A moment bootstrap for the t–J model on the diamond lattice at n = 2/3

Spin-½ electrons move on an infinite three-dimensional lattice with sites A and B in each cell, and the operators c are projected so that no site is doubly occupied. Each cell's bonds, with the far end's cell offset in brackets, are A–B, B–A(1,0,0), B–A(0,1,0), B–A(0,0,1). Each site has four bonds.

  H = Σ_bonds [−t T_ij + J(S_i·S_j − (1/4) n_i n_j)],

with T_ij = Σ_σ (c†_iσ c_jσ + h.c.), n_i = n_i↑ + n_i↓ and S_i the spin at i. Here t = 1 and J = 1.5. There are n = 2/3 electrons per site, or 4/3 per cell, and e is the ground-state energy per site. Which families of operators raise the lower bound on e most?

Bounds on e are rounded outwards (lower ones down, upper ones up). Gaps and percentages come from the rounded bounds.

For any operators O_a, the matrix ⟨O_a† O_b⟩ is positive semidefinite. The expectation values (moments) of a ground state averaged over the symmetries of H obey this. So the least energy of all symmetric moments that do, and that have the given density, is a lower bound, which a sum of squares certifies. Sites are named by position, so B100 is site B of cell (1,0,0). The equation of motion
  [c↑(A111), H] = −[c↑(B011) + c↑(B101) + c↑(B110) + c↑(B111)] − 0.375 [n(B011) + n(B101) + n(B110) + n(B111)] c↑(A111) + 0.75([S(B011) + S(B101) + S(B110) + S(B111)]·σ c(A111))↑ + 0.5 n(A111) [c↑(B011) + c↑(B101) + c↑(B110) + c↑(B111)] − (S(A111)·σ [c(B011) + c(B101) + c(B110) + c(B111)])↑
suggests which O to try, with σ the Pauli matrices.

Positive density matrices on single bonds, kept throughout, give e ≥ −2.3334. At that optimum the amplitudes g = ⟨c†_i↑ c_j↑⟩ around a site have Σg² = 4 × 0.1667² ≈ 0.111, within Pauli's limit ⟨n↑⟩(1 − ⟨n↑⟩) = 0.333 × 0.667 ≈ 0.222. Operators are taken from windows: those of radius 0 to 2, counted in bonds, around the sites B000 A001 B001 A010 B010 B100 A101 A110 hold 8, 22 and 58 sites. Taking as O every c_i and c†_i in the largest window gives −2.3062. That optimum has Σg² = 4 × 0.153² ≈ 0.094. The site is empty, spin up or spin down with probabilities 0.333, 0.3335 and 0.3335, and Cauchy–Schwarz limits Σg² to 0.333 × 0.3335 ≈ 0.111. With windows of radius 0, 1 and 2 this bound is −2.3334, −2.3129 and −2.3062.

Upper bounds come from trial states. Uncorrelated sites, filled at random, have energy −1/3. A Fermi sea with one fixed spin direction on each site in a doubled cell (a net spin of 0.08 per site, densities that differ by up to 0.69 on equivalent sites) gives e ≤ −1.0202. Separate rods holding 3/4 of the bonds, in matrix-product states of bond dimension 120, give e ≤ −1.2295. A gap is the distance from a lower bound to −1.2295, relative to the energy −1/3 + 1.2295 ≈ 0.8962 gained over the uncorrelated sites.

Each round now tries every remaining family and keeps the best. One-site operators fill the window of radius 2, and the others that of radius 1, which has 24 bonds. Here a pair i, j is a bond; a triple i, j, k is any three connected sites; l is two bonds from i; ñ_i = n_i − 2/3. Adjoints and all spin components are included. The 5-site ρ is the density matrix of the sites A000 B000 A001 A010 A100. A ground state also has ⟨[H, O]⟩ = 0, which is tried for number-conserving O of low degree whose equation needs no new moments. Each entry is the rise of the rounded lower bound, in percent of the distance 1.0767 from −2.3062 to the upper bound, and 0 stands for anything under 0.05.
family | new moments at first | round 1 | round 2 | round 3 | round 4
{n_i, S_i, c†_i c_j} | 128 | 13.5 | 0 | 0 | 0
c_i c_j | 22 | 0 | 0.1 | 0 | 0
ñ_i c_j | 73 | 5.2 | 1.6 | 0.7 | 1.1
S_i c_j | 105 | 57.3 | 6.7 | kept | kept
S_i S_j | 32 | 11.1 | 0 | 0 | 0
ñ_i ñ_j | 12 | 0 | 0 | 0 | 0
c_i c_j c_k | 190 | 0 | 0 | 0 | 0
c_i c_l | 104 | 0 | 0 | 0 | 0
S_i c_l | 407 | 0 | 4.3 | 1.1 | kept
S_i S_l | 147 | 0 | 0 | 0 | 0
5-site ρ | 51 | 59.7 | kept | kept | kept
⟨[H, O]⟩ = 0 | 0 | no equations | no equations | no equations | no equations
Once 5-site ρ is in, the gain from S_i c_l grows from 0% to 4.3%. Most of what S_i c_j offered in round 1 is also supplied by 5-site ρ. Most of what {n_i, S_i, c†_i c_j} offered in round 1 is also supplied by 5-site ρ.

In the ladder each row adds to those above it. The last columns are some uncertified means at one optimum. Sums and limits use their unrounded values.
added | moments | largest matrix | seconds for this solve alone | lower bound | gap | T_ij | S_i·S_j | n_i n_j | Σg² | its Cauchy–Schwarz limit
bonds only | 4 | 2 | <0.1 | −2.3334 | 123% | 0.667 | −0.250 | 0.333 | 0.111 | 0.111
c_i | 27 | 58 | <0.1 | −2.3062 | 120% | 0.612 | −0.270 | 0.361 | 0.094 | 0.111
5-site ρ | 78 | 58 | 0.2 | −1.6639 | 48% | 0.452 | −0.152 | 0.405 | 0.051 | 0.111
S_i c_j | 178 | 106 | 0.7 | −1.5918 | 40% | 0.403 | −0.157 | 0.419 | 0.041 | 0.111
S_i c_l | 774 | 214 | 15 | −1.5803 | 39% | 0.407 | −0.150 | 0.421 | 0.041 | 0.111
ñ_i c_j | 991 | 262 | 20 | −1.5682 | 38% | 0.405 | −0.149 | 0.415 | 0.041 | 0.111
all the others at once | 1865 | 262 | 29 | −1.5673 | 38% | 0.405 | −0.149 | 0.415 | 0.041 | 0.111
A spin with four neighbours has Σ_j S_i·S_j ≥ −1.5. In the row 'c_i', a site holds a spin with probability 0.667, which allows −1.001, yet the sum is −1.082. The later rows respect this to 0.01.

From the bound −1.5682 after round 4, leaving out c_i costs 0.0912; S_i c_j costs 0.0475; S_i c_l costs 0.0166; 5-site ρ costs 0.0146; ñ_i c_j costs 0.0121.

The gap 0.3378 of the best bound splits among the terms of H by the difference of their uncertified means:
term | coefficient per site | mean in the bound | in the best trial state | part of the gap
T_ij | −2 | 0.4051 | 0.2940 | 0.222
S_i·S_j | 3 | −0.1486 | −0.1094 | 0.118
n_i n_j | −0.75 | 0.4151 | 0.4180 | −0.002

Result: −1.5673 ≤ e ≤ −1.2295, a gap of 38%. The best mean-field energy found, −1.0202, is too high by 0.2093 to 0.5471.